Three-spin clusters in a Heisenberg magnet on a graph of five sites and five bonds

Site i has spin sᵢ and spin vector Sᵢ (ħ = 1). Enclose the lowest eigenvalue E₀ of
  (a) H = 3S₁·S₂ + 3S₁·S₃ + S₂·S₄ + S₃·S₄ + 3S₄·S₅, with all spins 1/2
  (b) H = 3S₁·S₂ + 3S₁·S₃ + S₂·S₄ + S₃·S₄ + S₄·S₅, with all spins 1/2

Bounds are rounded outwards (lower ones down, upper ones up). Percentages come from the rounded numbers as printed.

(a) Giving each term its own lowest eigenvalue, E₀ ≥ −33/4. On the doublets of three spins ½, the swaps 2Sᵢ·Sⱼ + ½ act as reflections in mirrors 60° apart. So a cluster with couplings u, v, w has the levels −(u + v + w)/4 ± R/2, with R² = u² + v² + w² − uv − uw − vw, and a quartet at (u + v + w)/4. Split H into these parts:
  3S₁·S₂ + 3S₁·S₃ has R² = 9 + 9 − 9 = 9, minimum −3
  S₂·S₄ + (3/2)S₄·S₅ has R² = 1 + 9/4 − 3/2 = 7/4, minimum −5/8 − √7/4
  S₃·S₄ + (3/2)S₄·S₅ has R² = 7/4, minimum −5/8 − √7/4
The shared terms add up: 3/2 + 3/2 = 3 for S₄·S₅. So E₀ ≥ −17/4 − √7/2 ≥ −5.5729.

For an upper bound, take the state with
  S₂ + S₃ (spin 1) and S₁ coupled to spin 1/2 up, with scalar product −1 and ⟨S₁ᶻ⟩ = −1/6, ⟨S₂ᶻ⟩ = ⟨S₃ᶻ⟩ = 1/3
  the singlet S₄·S₅ = −3/4
In a group of sites at its largest spin p, Sᵢ acts as sᵢ/p times the group's spin, and an inner bond gives sᵢsⱼ. The moments follow from a rule: if spins p and q are coupled to total spin S with Sᶻ = S, the first has the mean z component [S(S+1) + p(p+1) − q(q+1)]/(2S + 2). A bond between separate factors of the state gives ⟨Sᵢᶻ⟩⟨Sⱼᶻ⟩. This gives ⟨H⟩ = 3·(−1/2) + 3·(−1/2) + 3·(−3/4) = −21/4 = −5.25.

Hence −5.5729 ≤ E₀ ≤ −5.25, a gap of 6.2% of the trial energy's depth below the spectrum's mean (at 0). Numerically (uncertified) E₀ ≈ −5.4025, so the lower bound has 53% of the slack.

(b) Term by term, E₀ ≥ −27/4. Split H into these parts:
  3S₁·S₂ + 3S₁·S₃ has R² = 9, minimum −3
  (1/2)S₂·S₄ + (1/2)S₃·S₄ has R² = 1/4 + 1/4 − 1/4 = 1/4, minimum −1/2
  (1/2)S₂·S₄ + (1/2)S₄·S₅ has R² = 1/4, minimum −1/2
  (1/2)S₃·S₄ + (1/2)S₄·S₅ has R² = 1/4, minimum −1/2
Here 1/2 + 1/2 = 1 for S₂·S₄, S₃·S₄, S₄·S₅. So E₀ ≥ −9/2 = −4.5.

For an upper bound, take −2a + 2b − c, where a = (1,2)(4,5), b = (1,3)(2,4), c = (1,5)(2,3) are products of singlets (↑↓ − ↓↑)/√2, with the free spin up. Between two of them, Sᵢ·Sⱼ is −3/4 or 3/4 times the overlap if their bonds link i to j in an odd or even number of steps, and otherwise 0. So
  ⟨a|H|a⟩ = (3/4)(−3 − 1) = −3
  ⟨a|b⟩ = −1/4, ⟨a|H|b⟩ = (−3/16)(−3 − 3 − 1 − 1 − 1) = 27/16
  ⟨a|c⟩ = −1/4, ⟨a|H|c⟩ = (−3/16)(−3 + 3 − 1 + 1 − 1) = 3/16
  ⟨b|H|b⟩ = (3/4)(−3 − 1) = −3
  ⟨b|c⟩ = 1/4, ⟨b|H|c⟩ = (3/16)(3 − 3 − 1 + 1 + 1) = 3/16
  ⟨c|H|c⟩ = (3/4)(0) = 0
and ⟨H⟩ = [4·(−3) − 8·(27/16) + 4·(3/16) + 4·(−3) − 4·(3/16)]/[4 − 8·(−1/4) + 4·(−1/4) + 4 − 4·(1/4) + 1] = −25/6 ≤ −4.1666.

Hence −4.5 ≤ E₀ ≤ −4.1666, a gap of 8.0% of the trial energy's depth below the spectrum's mean (at 0). Numerically E₀ ≈ −4.1911, so the lower bound has 93% of the slack.